Is there a complete gap above band 2 of a rectangular lattice with plane group p2gg?

An atom in the infinite continuum has H = −∇² + V with

V = 4 cos x cos y + 4 sin 2x sin y.

The coordinates are the phases bᵢ·r of the cell's reciprocal basis, so ∇² = ∂x² + 1.5∂y², with energies in units of ħ²b₁²/2m. Reciprocal vectors G = (h, j) have integer entries, and |G|² = h² + 1.5j². Bound Δ = min E₃(k) − max E₂(k), over the whole Brillouin zone of the primitive cell.

Bounds are rounded outwards (lower ones down, upper ones up), and squared distances are rounded up. Percentages and bounds on Δ come from the printed numbers, unless marked “before rounding” or “by slope”.

Term by term V ≥ −(4×1 + 4×1) = −8, and subdividing the cell proves V ≥ v = −5.01. Treated as separate oscillators (uncertified), the wells give no gap above band 2, to the digits shown.

well at (in units of π) | per primitive cell | V | curvatures κ | quanta √(2κ) | lowest level
(0.79, 0.28) | 4 | −5.00 | 5.69, 15.8 | 3.37, 5.62 | −0.51

Symmetry and time reversal leave 1/4 of the zone, a quadrilateral with corners Γ = (0, 0), X = (1/2, 0), Y = (0, 1/2) and S = (1/2, 1/2), where |k|² ≤ 5/8. Plane waves up to a cutoff give upper bounds. On the rest H(k) ≥ d(G) = (|G| − |k|max)² − 5.01. If every d exceeds −0.3, subtracting Σ V|G⟩⟨G|V/(d + 0.3) over them (Schur) gives a lower matrix, whose levels below −0.3 are lower bounds at every k. Where a coarse search puts the edges, the two matrices give:

G² up to | waves | least d | E₂ at Γ | E₃ at Γ
4 | 11 | (√5.5 − 0.791)² − 5.01 ≈ −2.6 | ≤ −1.096, no lower bound | ≤ 0.150, no lower bound
9 | 23 | (√10 − 0.791)² − 5.01 ≈ 0.6 | [−2.228, −1.329] | [−2.166, −0.415]
17.5 | 51 | (√22 − 0.791)² − 5.01 ≈ 10.2 | [−1.554, −1.541] | [−0.588, −0.569]
38.5 | 103 | (√40 − 0.791)² − 5.01 ≈ 25.6 | [−1.547433, −1.547408] | [−0.577768, −0.577713]

With 103 waves, the symmetry points and corners show that Δ ≤ −0.577 + 1.548 = 0.971:

k | levels for V = 0 | lower bands, roughly | E₂ | E₃
Γ | 0, 1 (×2) | −1.76 | [−1.548, −1.547] | [−0.578, −0.577]
X | 1/4 (×2), 7/4 (×4) | −1.66 | [−1.665, −1.664] | [−0.430, −0.429]
Y | 3/8 (×2), 11/8 (×4) | −1.65 | [−1.652, −1.651] | [−0.476, −0.475]
S | 5/8 (×4) | −1.65 | [−1.650, −1.648] | [−0.494, −0.493]

In between, use that H(k) − |k|² is affine in k. Cut the domain into six cells and freeze the two lowest states of each centre. Their top Ritz value is at least E₂ and convex in k, so the corners prove E₂ ≤ −1.483:

corners | top Ritz value there
Γ, (0, 1/4), (1/4, 1/4) | −1.483, −1.552, −1.554
Γ, (1/4, 0), (1/4, 1/4) | −1.491, −1.561, −1.546
(0, 1/4), Y, (1/4, 1/4) | −1.557, −1.593, −1.547
(1/4, 0), X, (1/4, 1/4) | −1.566, −1.621, −1.540
(1/4, 1/4), Y, S | −1.554, −1.562, −1.560
(1/4, 1/4), X, S | −1.570, −1.553, −1.530

For E₃, cut the domain afresh, and in each cell add to the lower matrix a large multiple of the projector on the centre's two lowest states. That has rank two, so the least eigenvalue μ is still at most E₃. For any point c, μ − |k − c|² is concave in k, so its least value at the corners bounds the whole cell. With rounded entries this gives E₃ ≥ −0.635:

corners | μ there | c | squared distance to c | least difference
Γ, (0, 1/4), (1/4, 1/4) | −0.597, −0.561, −0.548 | (0.09, 0.09) | 0.021, 0.047, 0.064 | −0.618
Γ, (1/4, 0), (1/4, 1/4) | −0.609, −0.539, −0.541 | (0.07, 0.07) | 0.013, 0.040, 0.081 | −0.622
(0, 1/4), Y, (1/4, 1/4) | −0.560, −0.516, −0.557 | (0.12, 0.32) | 0.022, 0.063, 0.025 | −0.582
(1/4, 0), X, (1/4, 1/4) | −0.538, −0.460, −0.553 | (0.25, 0.15) | 0.034, 0.097, 0.015 | −0.572
(1/4, 1/4), Y, S | −0.543, −0.535, −0.557 | (0.27, 0.46) | 0.067, 0.076, 0.056 | −0.613
(1/4, 1/4), X, S | −0.542, −0.497, −0.575 | (0.5, 0.3) | 0.067, 0.135, 0.060 | −0.635

Conversely, E₂ ≥ −1.547433 at Γ and E₃ ≤ −0.577713 there too, so Δ ≤ 0.969720. The slack is the distance to that, as a share of its size. Now bisect the worst cell repeatedly, each half keeping its parent's bound if that is better. Here the corner values and distances aren't rounded. For comparison, the last column uses only that √(E + 5.01) has slope at most 1 in k, with at least as many cells.

cells | max E₂ ≤ | min E₃ ≥ | Δ ≥ | slack | time | Δ ≥, by slope
2 + 2 | −1.319 | −0.824 | 0.495 | 49% | 23 ms | −2.413
6 + 6 | −1.483 | −0.634 | 0.849 | 12% | 0.1 s | −1.085
24 + 24 | −1.54714 | −0.57808 | 0.96906 | 0.068% | 0.4 s | −0.064
100 + 100 | −1.547408 | −0.577768 | 0.969640 | 0.0082% | 1.7 s | 0.525

So 0.969640 ≤ Δ ≤ 0.969720, and the gap is complete. Before rounding, the cutoff's uncertainty in the two levels behind the upper bound makes up nearly all of this interval. Discarding the cells whose bounds rule them out puts the maximum within 0.039 of Γ and the minimum within 0.039 of Γ, up to symmetry.

The same proof at other depths gives:

V scaled by | max E₂ | min E₃ | Δ
0.25 | [0.604, 0.606] | [0.737, 0.738] | [0.131, 0.134]
0.5 | [−0.047, −0.046] | [0.540, 0.542] | [0.586, 0.589]
0.75 | [−0.774, −0.773] | [0.040, 0.041] | [0.813, 0.815]
1 | [−1.547433, −1.547408] | [−0.577768, −0.577713] | [0.969640, 0.969720]